Ground-state conditions that use the Hamiltonian: two B–N π bonds and one N–H σ bond of the molecule CB=N

The molecule CH₄BN (SMILES CB=N). Its heavy atoms lie along y. Bond lengths in Å: B–N 1.24; N–H7 0.99. We keep 6 electrons in 6 localized RHF/cc-pVDZ orbitals, and freeze the other 16. Filled in the mean field: 1 = σ(N–H7), 2 = πx(B–N), 3 = πz(B–N). Empty: 4 = πx*(B–N), 5 = πz*(B–N), 6 = σ*(N–H7).

H = Σ h_pq E_pq + ½ Σ (pq|rs)(E_pq E_rs − δ_qr E_ps), where E_pq = a_p†a_q + b_p†b_q, and a and b annihilate up and down electrons. Our bounds are for this finite model, defined by these rounded integrals, with h_pq = h_qp, (pq|rs) = (qp|rs) = (rs|pq) and all others zero. All energies are in millihartree.
h11 = −3521, h22 = −2860, h33 = −2860, h44 = −1998, h55 = −1997, h66 = −2323, h16 = −483, h24 = 548, h35 = 548
(11|11) = 785, (11|22) = 493, (11|33) = 493, (11|44) = 374, (11|55) = 374, (11|66) = 696, (22|22) = 542, (22|33) = 494, (22|44) = 448, (22|55) = 418, (22|66) = 447, (33|33) = 542, (33|44) = 418, (33|55) = 448, (33|66) = 447, (44|44) = 472, (44|55) = 434, (44|66) = 343, (55|55) = 472, (55|66) = 343, (66|66) = 691
(12|12) = 38, (13|13) = 38, (14|14) = 24, (15|15) = 24, (16|16) = 166, (23|23) = 24, (24|24) = 111, (25|25) = 11, (26|26) = 18, (34|34) = 11, (35|35) = 111, (36|36) = 18, (45|45) = 19, (46|46) = 14, (56|56) = 14
(11|16) = 68, (11|24) = −154, (11|35) = −154, (22|16) = 115, (22|24) = −101, (22|35) = −87, (33|16) = 115, (33|24) = −87, (33|35) = −101, (44|16) = 86, (44|24) = −4, (44|35) = −9, (55|16) = 86, (55|24) = −9, (55|35) = −4, (66|16) = 12, (66|24) = −135, (66|35) = −135
(12|14) = −29, (12|26) = 22, (12|46) = −19, (13|15) = −29, (13|36) = 22, (13|56) = −19, (14|26) = −17, (14|46) = 16, (15|36) = −17, (15|56) = 16, (16|24) = −51, (16|35) = −51, (23|25) = −7, (23|34) = −7, (23|45) = 15, (24|35) = 89, (25|34) = 11, (25|45) = 2, (26|46) = −15, (34|45) = 2, (36|56) = −15

We want to raise a lower bound on the energy E of the lowest singlet by using that it is an eigenstate, and not just any state. The variational 2-RDM (two-electron reduced density matrix) lower bound, or bootstrap, is a semidefinite program. Its unknowns are the one- and two-body moments (expectation values), and it minimizes ⟨H⟩ under conditions that the true state meets. The moments that it finds, the minimizer, need not be those of any state. They can be taken real, and averaged over spin rotations and the changes of orbitals' signs that leave H unchanged. They obey the sum rules ⟨N⟩ = 6, ⟨E_pq N⟩ = 6⟨E_pq⟩ and ⟨S²⟩ = 0, with ⟨b_p†a_q S₊⟩ = 0 since S₊ = Σ a_p†b_p annihilates a singlet. The usual conditions are ⟨O†O⟩ ≥ 0 for every O that removes two electrons (the P condition), adds two (Q) or moves one (G), and each splits into a singlet and a triplet block by the spin of O. We first tried the removal, attachment and spin-flip conditions below on top of P, Q and G, with thresholds just under the exact ones, but together they closed under 1% of the gap. So, to give them more to do, we start with Q alone. At each step we try further conditions, going on to larger ones, up to a limit, if none gains much. We shortlist them by their results, and from that list keep the cheapest that gains at least two thirds as much as the best.

For orbital 1, say, α1 = a1†a1, β1 = b1†b1, α1′ = 1 − α1, n1 = E11, m1 = 2 − n1, S1 is its spin, and z1, s1 and d1 project on zero, single and double occupation. A configuration lists the number of electrons in each orbital. The upper bound comes from a trial state, here the lowest singlet eigenvector, at −10959.087. Its main configurations, with their weights rounded down, are 222000 95.0%, 211110 1.6%, 202200 0.97%, 220020 0.96%, 022002 0.60%, 112101 0.19%. Numbers are computed in floating point unless they are called proved. Proved bounds are rounded outwards. Unproved energies and gains can be off by 1 in their last digit, as we round them so that they add up. Working uses the printed numbers, an expectation value given without working uses the unrounded moments, and a 0 may be a small number rounded.

If O takes the state into sectors whose energies are all at least E + Δ, then ⟨O†[H, O]⟩ ≥ Δ⟨O†O⟩. With O a combination of single annihilators (removal) or creators (attachment), this is a matrix condition on the two-body moments, as in the extended Koopmans theorem. For spin flips, O is a combination of the a_p†b_q, and we add the same inequality for O†, which cancels the three-body terms.

We need proved thresholds Δ. The trial state proves E ≤ −10959.086, and P, Q and G prove these bounds on the neighbouring sectors, all rounded outwards.
Removing an electron gives a doublet, at least −10570.532. So removal energies are at least −10570.532 − (−10959.086) ≥ 388.
Adding an electron gives a doublet, at least −10626.502. So attachment energies are at least −10626.502 − (−10959.086) ≥ 332.
Flipping a spin gives a triplet, at least −10754.070. So spin-flip energies are at least −10754.070 − (−10959.086) ≥ 205.

Step 1. Q alone gives −12678.025, which leaves a gap of 1718.938. We show a few of the moments, rounded, in units of 10⁻³. We mostly pick ones that differ a lot from the trial state's, or that a test below depends on.
moment | meaning | trial state | minimizer
d4 | πx*(B–N) doubly occupied | 11 | 1000
d6 | σ*(N–H7) doubly occupied | 6 | −1979
n4 | electrons in πx*(B–N) | 41 | 2000
n6 | electrons in σ*(N–H7) | 17 | −979
n5n6 | electrons in πz*(B–N) times electrons in σ*(N–H7) | 3 | 5750
S5·S6 | spin correlation of πz*(B–N) and σ*(N–H7) | −1 | −1929
E53 | an electron from πz(B–N) to πz*(B–N) | 24 | −1032
Against the trial state, the minimizer changes the terms of H that move no electrons by −991.38. Among the others, it saves most on moving an electron from πz(B–N) to πz*(B–N) (−785.89).

The largest Δ at which each condition holds in the trial state is 402 for removal, 356 for attachment and 302 for spin flips, and in the minimizer −45, 688 and −8. That leaves out the eigenvectors of the right-hand side's matrix with eigenvalues under 0.0001.

At each step we search separately for broken removal, attachment and spin-flip inequalities, and reserve up to two numbered tests for them in this step, and up to one in each later step, even if other kinds of test promise more. To find the other numbered tests, we scan thousands of simple inequalities at the minimizer, and pick a few that it breaks, favouring short ones with a large estimated gain. For contrast, we sometimes add one that it meets.

(1) This tests the energy of flipping a spin in σ*(N–H7), with O = a6†b6. We write out the commutator's largest terms, with the moments as plain numbers, and add the others last.
⟨[O†, [H, O]]⟩ = ⟨(112/3) S5·S6 + 20 E53n6 + 51 E61E53 + 115 E61m3 − 86 E61n4 + 48 S3·S6 − 86 E61n5 + …⟩ = (112/3)(−1.9287) + 20(3.0557) + 51(1.0558) + 115(−0.4203) − 86(−0.3571) + 48(−0.3057) − 86(0.1154) + 5.57 ≈ 6.3
⟨O†O + OO†⟩ = ⟨n6 − 2 d6⟩ = 2.9792
With Δ = 205, ⟨[O†, [H, O]]⟩ − Δ⟨O†O + OO†⟩ = 6.3 − 205(2.9792) ≈ −604.44, which is impossible. The trial state gives 4.95.

(2) This tests the energy of removing an electron from πx*(B–N), with O = b4.
⟨O†[H, O]⟩ = ⟨−472 d4 − 168 n4 − 168 n4n6 − 212.25 n4n5 + 206.25 m3n4 − 86 E61n4 + 9 E53n4 + …⟩ = −472(1) − 168(2) − 168(−1.9584) − 212.25(−1.1502) + 206.25(0.8498) − 86(−0.3571) + 9(−2.063) + 2.61 ≈ −44.83
⟨O†O⟩ = ⟨½ n4⟩ = 1
With Δ = 388, ⟨O†[H, O]⟩ − Δ⟨O†O⟩ = −44.83 − 388(1) = −432.83, which is impossible. The trial state gives 12.51.

(3) X = m1 − n6, or 2 less the electrons in σ(N–H7) and σ*(N–H7), takes integer values, so X² ≥ X.
⟨X⟩ = ⟨m1 − n6⟩ = 21 − (−979) = 1000
⟨X²⟩ = ⟨m1 + n6 + 2 z1 + 2 d6 − 2 m1n6⟩ = 21 + (−979) + 2(0) + 2(−1979) − 2(42) = −5000
⟨½X(X − 1)⟩ = ½(−5000) − ½(1000) = −3000, which is impossible. The trial state gives 0.7.

Erdahl's T2 condition is ⟨O†O + OO†⟩ ≥ 0 for any sum O of products of a creator followed by two annihilators. The three-body terms cancel. T2′ extends T2 by letting each of its two squares add its own single annihilators, on any of the same orbitals, to O. Three sets in braces give the orbitals for each of O's three factors. We can ask that a few orbitals have a positive reduced density matrix, with only the electron numbers and spins that the other orbitals can complete. Its higher moments are new unknowns, shared with any other condition on those orbitals.
A condition's cost is its number of Lagrange multipliers: one for an equation or inequality, and r(r + 1)/2 for each spin block with r rows, which makes 2034 for P, Q and G. Its least eigenvalue is that of its matrix at the current minimizer, in the moments' units, with a row for each distinct product of operators. Its gain is the rise in the bound when we add it and solve again. A density matrix has a row for each allowed state. Higher moments are chosen to make the least eigenvalue as large as possible, even where kept conditions share them.
To search for good orbitals for a type of condition, we estimate the gains of many choices, solve with up to three of the most promising, and list the best. Other candidates may just take the orbitals of a numbered test. In all we solve with 16 conditions, and list 12. From a long list like this one we also drop some at random, but never the best of all.
condition | cost | least eigenvalue | gain
(3) alone | 1 | – | 946.209
(1) alone | 1 | – | 666.089
(2) alone | 1 | – | 1.094
density matrix of {1,6} | 15 | −499 | 1074.854
attachment energies ≥ 332 | 21 | – | 0.000
removal energies ≥ 388 | 21 | – | 60.625
triplet P | 120 | −500 | 978.684
T2′ on {6}†{2,4}{3,5} | 181 | −2979 | 1459.056
singlet P | 231 | −1990 | 1314.504
triplet G | 666 | −2990 | 1488.656
spin-flip energies ≥ 205 | 666 | – | 1374.302
singlet G | 666 | −5980 | 1705.007
We keep T2′ on {6}†{2,4}{3,5}, and the gap falls to 259.882.

Step 2.
moment | meaning | trial state | minimizer
n6 | electrons in σ*(N–H7) | 17 | 197
m2m3 | holes in πx(B–N) times holes in πz(B–N) | 19 | 414
E54² | a pair from πx*(B–N) to πz*(B–N) | 4 | −1209
E64² | a pair from πx*(B–N) to σ*(N–H7) | 3 | −767
E42E53 | electrons from πx(B–N) to πx*(B–N) and from πz(B–N) to πz*(B–N) | −246 | −1280
With K = n4 + n5 + n6 electrons excited, ⟨K(K − 1)⟩/⟨K⟩ would be 1 for double excitations alone. It is 1.06 in the trial state and 4.24 in the minimizer, whose excitations come in larger bunches.

(4) This tests the energy of flipping a spin in πx*(B–N) and σ*(N–H7), with O = a4†b6 + a6†b4.
⟨[O†, [H, O]]⟩ = ⟨477 E64² − 89 E42E53 − 319 n6 − 696 d6 − 93 E42² − 142 E61² + 277 E62E64 + …⟩ = 477(−0.7667) − 89(−1.2804) − 319(0.1973) − 696(0.0856) − 93(−0.5632) − 142(−0.321) + 277(0.1616) + 256.62 ≈ 25.07
⟨O†O + OO†⟩ = ⟨n4 + n6 − n4n6 + (4/3) S4·S6 − 2 E64²⟩ = 1.6629
With Δ = 205, ⟨[O†, [H, O]]⟩ − Δ⟨O†O + OO†⟩ = 25.07 − 205(1.6629) ≈ −315.82, which is impossible. The trial state gives 53.87. Mixing in 315.82/369.69 ≈ 85% of the trial state would repair it, so alone it can close at most that much of the gap.

(5) This tests the amplitude for moving a pair from πx*(B–N) to πz*(B–N) with the T2 operators u = E54a4, v = E56a6 and w = β5a5, writing (u,v) for ⟨u†v + vu†⟩.
(u,u) = ⟨½ n5 + d4 − ½ n4n5⟩ = ½(98) + 33 − ½(352) = −94, which is already impossible
(v,v) = ⟨½ n5 + d6 − ½ n5n6⟩ = ½(98) + 86 − ½(166) = 52
(w,w) = ⟨α5β5 + α5′β5⟩ = ⟨½ n5⟩ = ½(98) = 49
(u,v) = ⟨½ E64²⟩ = ½(−767) = −383.5
(u,w) = ⟨½ E54²⟩ = ½(−1209) = −604.5
(v,w) = ⟨½ E65²⟩ = ½(−766) = −383
For O = u + v + w, (O,O) = −94 + 52 + 49 + 2(−383.5) + 2(−604.5) + 2(−383) = −2735, which is impossible. The trial state gives 79.

Braces limit O to some orbitals. Doublet or quartet limits O to that spin. The stability condition is ⟨[O†, [H, O]]⟩ ≥ 0 for every combination O of the E_pq, which keeps N and S and so can't lower the energy.
We solve with 17 conditions, and list 12.
condition | cost | least eigenvalue | gain
(4) alone | 1 | – | 0.359
(5) with any coefficients | 6 | −929 | 36.481
removal energies ≥ 388 | 21 | – | 0.000
attachment energies ≥ 332 | 21 | – | 0.000
quartet T2 on {2,4,5} | 45 | −656 | 44.700
T2 on {5}†{4,5,6}{4,5,6} | 51 | −929 | 37.353
triplet P | 120 | −33 | 16.046
singlet P | 231 | −887 | 67.676
singlet G | 666 | −730 | 248.384
stability condition | 666 | – | 0.000
spin-flip energies ≥ 205 | 666 | – | 29.226
triplet G | 666 | −658 | 72.458
The last addition has cut the gain of removal energies ≥ 388 from 60.625 to 0.000. We keep singlet G, and the gap falls to 11.498.

Step 3. The unit is now 10⁻⁴.
moment | meaning | trial state | minimizer
z1 | σ(N–H7) empty | 65 | 134
m1n4 | holes in σ(N–H7) times electrons in πx*(B–N) | 33 | 266
S1·S6 | spin correlation of σ(N–H7) and σ*(N–H7) | −14 | −50
S4·S5 | spin correlation of πx*(B–N) and πz*(B–N) | −36 | −134
E61² | a pair from σ(N–H7) to σ*(N–H7) | −1581 | −2232
⟨K(K − 1)⟩/⟨K⟩ is 1.99, against 1.06 in the trial state.

(6) An odd number of electrons in σ*(N–H7) leaves a net spin. With Y = n6 − 1 and T = 2 S1 + S6, Y + 2Tz is odd, so its square is at least 1, and averaging over rotations gives 3Y² + 4T² ≥ 3.
⟨Y²⟩ = ⟨1 − n6 + 2 d6⟩ = 10000 − 189 + 2(58) = 9927
⟨T²⟩ = ⟨3 s1 + ¾ s6 + 4 S1·S6⟩ = 3(−40) + ¾(73) + 4(−50) ≈ −265
⟨3Y² + 4T² − 3⟩ = 3(9927) + 4(−265) − 30000 = −1279, which is impossible. The trial state gives 270.

(7) The spin of σ(N–H7) can't pair fully with πx(B–N), πz(B–N) and σ*(N–H7) at once. They have spin j ≤ 3/2, and its product with a spin ½ is at least −(j + 1)/2. So S1·(S2 + S3 + S6) ≥ −(5/4) s1.
⟨(5/4) s1 + S1·S2 + S1·S3 + S1·S6⟩ = (5/4)(−40) + 0 + 0 + (−50) = −100, which is impossible. The trial state gives 11.8.

We solve with 14 conditions, and list 10.
condition | cost | least eigenvalue | gain
(7) alone | 1 | – | 1.242
attachment energies ≥ 332 | 21 | – | 0.000
removal energies ≥ 388 | 21 | – | 0.000
(6) for every choice of orbitals | 30 | – | 1.459
quartet T2 on {1,2,6} | 45 | −54 | 1.417
triplet P | 120 | −19 | 0.343
T2′ on {1}†{1,6}{3,5} | 146 | −85 | 1.856
singlet P | 231 | −287 | 2.358
triplet G | 666 | −183 | 5.522
spin-flip energies ≥ 205 | 666 | – | 0.008
We keep triplet G, and the gap falls to 5.976.

Step 4.
moment | meaning | trial state | minimizer
z1 | σ(N–H7) empty | 65 | 96
m1n6 | holes in σ(N–H7) times electrons in σ*(N–H7) | 295 | 366
n4n6 | electrons in πx*(B–N) times electrons in σ*(N–H7) | 29 | 131
n5n6 | electrons in πz*(B–N) times electrons in σ*(N–H7) | 29 | 131
E61² | a pair from σ(N–H7) to σ*(N–H7) | −1581 | −1785
Against the trial state, the minimizer changes the terms of H that move no electrons by +6.66. Among the others, it saves most on moving a pair from σ(N–H7) to σ*(N–H7) (−3.38), then two electrons from πx(B–N) and πz(B–N) to πx*(B–N) and πz*(B–N) (−2.70), then a pair from πx(B–N) to πx*(B–N) (−1.83).
⟨K(K − 1)⟩/⟨K⟩ is 1.41, against 1.06 in the trial state.

(8) An orbital that is empty or doubly occupied acts as a spin ½ (Anderson's pseudospin), which adding a pair flips. W = ¼[(n4 − 1)(n6 − 1) − (E46² + E64²)] is a product of the pseudospins of πx*(B–N) and σ*(N–H7). It is ¼ or −¾ if neither is singly occupied, and otherwise 0. So W ≤ ¼(1 − s4).
⟨¼(1 − s4) − W⟩ = ⟨¼ n6 + ½ d4 − ¼ n4n6 + ½ E64²⟩ = ¼(190) + ½(105) − ¼(131) + ½(−88) = 23.25, so it holds. The trial state gives 106.

(9) This tests the amplitude for moving two electrons from σ(N–H7) and πz*(B–N) to πz(B–N) and σ*(N–H7) with the T2′ operators u = a1E13, v = E51a6, w = E65a1 and x = n6a3.
(u,u) = ⟨m1 − z1 − 2 S1·S3⟩ = 107
(v,v) = ⟨n6 + ½ m1n5 − ½ m1n6 − ½ n5n6 − 2 S1·S5⟩ = −24, which is already impossible
(w,w) = ⟨n5 − ½ m1n5 + ½ m1n6 − ½ n5n6 − 2 S5·S6⟩ = 556
(x,x) = ⟨n6 + 2 d6⟩ = 348
(u,v) = ⟨−½ E13E65⟩ = −11
(u,w) = ⟨E31E65⟩ = 229
(u,x) = ⟨½ m1n6⟩ = 183
(v,w) = ⟨−½ E65²⟩ = 44
(v,x) = ⟨−½ E63E15⟩ = −2
(w,x) = ⟨½ E31E65⟩ = 114
For O = 3u + 2v − w − x, (O,O) = 9(107) + 4(−24) + 556 + 348 + 12(−11) − 6(229) − 6(183) − 4(44) − 4(−2) + 2(114) = −773, which is impossible. The trial state gives 175. So alone it can close at most 773/948 ≈ 82% of the gap.

We solve with 11 conditions, and list 9.
condition | cost | least eigenvalue | gain
(9) alone | 1 | – | 0.722
(9) with any coefficients | 10 | −52 | 0.808
removal energies ≥ 388 | 21 | – | 0.000
attachment energies ≥ 332 | 21 | – | 0.000
T2′ on {5}†{1}{6} | 37 | −13 | 0.141
quartet T2 on {1,5,6} | 45 | −41 | 0.410
triplet P | 120 | −3.4 | 0.079
singlet P | 231 | −218 | 1.896
spin-flip energies ≥ 205 | 666 | – | 0.000
We keep singlet P, and the gap falls to 4.080.

Step 5.
moment | meaning | trial state | minimizer
d6 | σ*(N–H7) doubly occupied | 65 | 88
m1n6 | holes in σ(N–H7) times electrons in σ*(N–H7) | 295 | 365
n4n6 | electrons in πx*(B–N) times electrons in σ*(N–H7) | 29 | 94
n5n6 | electrons in πz*(B–N) times electrons in σ*(N–H7) | 29 | 94
E42E53 | electrons from πx(B–N) to πx*(B–N) and from πz(B–N) to πz*(B–N) | −2461 | −2700
⟨K(K − 1)⟩/⟨K⟩ is 1.35, against 1.06 in the trial state.

(10) This tests the amplitude for moving two electrons from σ(N–H7) and πx*(B–N) to πx(B–N) and σ*(N–H7) with the T2 operators u = E21a6, v = E25a3 and w = E46a6.
(u,u) = ⟨m1 − ½ m1m2 − ½ m1n6 + ½ m2n6 − 2 S1·S2⟩ = 189 − ½(89) − ½(365) + ½(94) − 2(−1) = 11
(v,v) = ⟨m3 − ½ m2m3 + ½ m2n5 − ½ m3n5 − 2 S2·S5⟩ = 453 − ½(236) + ½(228) − ½(691) − 2(35) = 33.5
(w,w) = ⟨½ n4 + d6 − ½ n4n6⟩ = ½(454) + 88 − ½(94) = 268
(u,v) = ⟨½ E63E15⟩ = ½(29) = 14.5
(u,w) = ⟨½ E21E64⟩ = ½(232) = 116
(v,w) = 0
For O = 3u − v − w, (O,O) = 9(11) + 33.5 + 268 − 6(14.5) − 6(116) + 2(0) = −382.5, which is impossible. The trial state gives 167. So alone it can close at most 382.5/549.5 ≈ 70% of the gap.

(11) This tests the amplitude for moving two electrons from σ(N–H7) and πx*(B–N) to πx(B–N) and σ*(N–H7) with the T2 operators u = b6†a1a6, v = b4†a2a6, w = b4†a1a4 and x = b5†a3a6.
(u,u) = ⟨α1α6β6′ + α1′α6′β6⟩ = ⟨½ n6 − d6 + ⅔ S1·S6⟩ = 0
(v,v) = ⟨α2β4′α6 + α2′β4α6′⟩ = ⟨½ n6 + ¼ m2n4 − ¼ m2n6 − ¼ n4n6 + ⅓ S2·S4 + ⅓ S2·S6 + ⅓ S4·S6⟩ = 172
(w,w) = ⟨α1α4β4′ + α1′α4′β4⟩ = ⟨½ n4 − d4 + ⅔ S1·S4⟩ = 104
(x,x) = ⟨α3β5′α6 + α3′β5α6′⟩ = ⟨½ n6 + ¼ m3n5 − ¼ m3n6 − ¼ n5n6 + ⅓ S3·S5 + ⅓ S3·S6 + ⅓ S5·S6⟩ = 171
(u,v) = ⟨−a2†b6†b4a1⟩ = ⟨−⅓ E21E64 − ⅙ E61E24⟩ = −41
(u,w) = ⟨−a4†b6†b4a6⟩ = ⟨⅔ S4·S6⟩ = 0
(u,x) = ⟨−a3†b6†b5a1⟩ = ⟨−⅓ E31E65 − ⅙ E61E35⟩ = −41
(v,w) = ⟨a2†a6†a4a1⟩ = ⟨⅙ E21E64 − ⅙ E61E24⟩ = 75
(v,x) = ⟨−a2†b5†b4a3⟩ = ⟨−⅓ E23E54 − ⅙ E53E24⟩ = 43
(w,x) = 0
For O = 8u + 2v − w + x, (O,O) = 64(0) + 4(172) + 104 + 171 + 32(−41) − 16(0) + 16(−41) − 4(75) + 4(43) − 2(0) = −1133, which is impossible. The trial state gives 145.

T1 is like T2, but for products of three annihilators.
We solve with 34 conditions, and list 12.
condition | cost | least eigenvalue | gain
(10) alone | 1 | – | 0.170
(11) alone | 1 | – | 0.322
(10) with any coefficients | 6 | −37 | 0.188
(9) with any coefficients | 10 | −39 | 0.252
attachment energies ≥ 332 | 21 | – | 0.000
removal energies ≥ 388 | 21 | – | 0.000
triplet P | 120 | −0.58 | 0.001
T1 on {1,3,5,6} | 220 | −26 | 1.124
spin-flip energies ≥ 205 | 666 | – | 0.000
density matrix of {1,3,5,6} | 860 | −0.94 | 1.557
T1 on {1,3,4,5,6} | 875 | −26 | 1.405
T2′ on {1,3,5,6}†{1,3,6}{1,3,6} | 1068 | −32 | 1.274
We keep T1 on {1,3,5,6}, and the gap falls to 2.956.

How much does the threshold matter? The least spin-flip energy, from the sectors' lowest eigenvalues, is 301.9. We impose the spin-flip condition with several thresholds, valid or not.
Δ | bound at the start | with our other additions
105 | −11516.999 | −10962.043
205 | −11303.723 | −10962.043
307 | −11126.490 | −10961.851
322 | −11102.681 | −10959.629
402 | over 100 above the trial state | over 100 above the trial state
From Δ = 402 on, a result lies above the trial state's −10959.087. So a threshold that is only guessed can give a false bound.

Our five additions cost 1964. Leaving out each addition in turn would lose 0.000, 143.606, 4.419, 0.848 and 1.124. So T2′ on {6}†{2,4}{3,5} could now be dropped. For comparison, P, Q and G leave 4.079 alone, or 0.250 with all of T2′.

For the conditions that we kept, the Lagrange multipliers write H as a constant plus terms with nonnegative expectation values (a sum-of-squares certificate, too long to print). Rounding them and the trial state, checking in exact arithmetic and rounding the result outwards proves −10962.043 ≤ E ≤ −10959.086.
Evaluating the certificate in the trial state shows where the remaining gap is, rounded so as to add up: 0.241 in Q, 1.918 in singlet G, 0.270 in triplet G, 0.197 in singlet P and 0.330 in T1 on {1,3,5,6}. The other condition has under 0.001.